Proving the ground-state spin of a seven-site cluster with seven bonds as a hopping varies

The seven sites have one orbital each, and the seven bonds are 1–2–3–4, 6–7, 3–5, 3–6 and 3–7. The Hamiltonian is H = −t Σ hᵢⱼ + U Σ nᵢ↑nᵢ↓, where hᵢⱼ = Σσ (c†ᵢσ cⱼσ + h.c.) hops along a bond. Here t = 1 and U = 6, so energies are in units of t.

Let H(λ) be this Hamiltonian with the hopping on 6–7 multiplied by λ. E(S) is the finite model's lowest energy with seven electrons and total spin S. Which spin is lowest at each point of 0.4 ≤ λ ≤ 1?

Lower bounds are rounded down, intervals where the spin is proved are rounded inwards, and those that contain a crossing outwards. Percentages come from the printed intervals.

Values on a grid prove nothing in between, but each E is a minimum of functions linear in λ, and so is concave. It therefore lies above the chord through any two lower bounds, between their points, and below the straight line ⟨H(λ)⟩ of any one trial state, whose slope is that state's hopping energy on the scaled bonds per unit λ. The lower bounds below come from verified Cholesky factorizations (the numbers of multiplets are 784 for S = 1/2 and 392 for S = 3/2; 1.1 s in all), and the lines from the lowest state at each point, rounded upwards.

λ | E(1/2) ≥ | line above E(1/2) | E(3/2) ≥ | line above E(3/2) | other spins ≥
0.4 | −2.1576 | −1.9491 − 0.5212λ | −2.3018 | −2.2964 − 0.0133λ | −1.8024
0.625 | −2.3041 | −1.8201 − 0.7741λ | −2.3057 | −2.2925 − 0.021λ | −1.8059
0.65 | −2.3238 | −1.8038 − 0.7998λ | −2.3062 | −2.2919 − 0.0218λ | −1.8064
1 | −2.6602 | −1.5534 − 1.1066λ | −2.3161 | −2.2814 − 0.0345λ | −1.8155

The lines above E(1/2) from λ = 0.65 and 1 meet at λ ≈ 0.8162, at a height of −2.4566. The nearest rival chord, under E(3/2), is at −2.3109 there and clears both ends too, so S = 1/2 on that whole interval. Between λ = 0.65 and 0.625, the chord under E(3/2) minus the line −1.8038 − 0.7998λ above E(1/2) goes from 0.01747 to −0.002025, which gives S = 1/2 from 0.65 down to 0.628. The points were chosen one at a time, each near the middle of a long stretch that was still open. Using every interval's chords and the lines from its two ends, they decide this much:

point added | proved | share of the range left open
0.4 and 1 | S = 3/2 on (0.4, 0.574); S = 1/2 on (0.683, 1) | 18%
0.65 | S = 3/2 on (0.4, 0.622); S = 1/2 on (0.628, 1) | 1.0%
0.625 | S = 3/2 on (0.4, 0.62698); S = 1/2 on (0.62738, 1) | 0.067%

The quartet and the doublet cross somewhere in 0.62698 ≤ λ ≤ 0.62738. At λ = 0.625 their lines' slopes are −0.021 and −0.7741, so raising λ favours the doublet.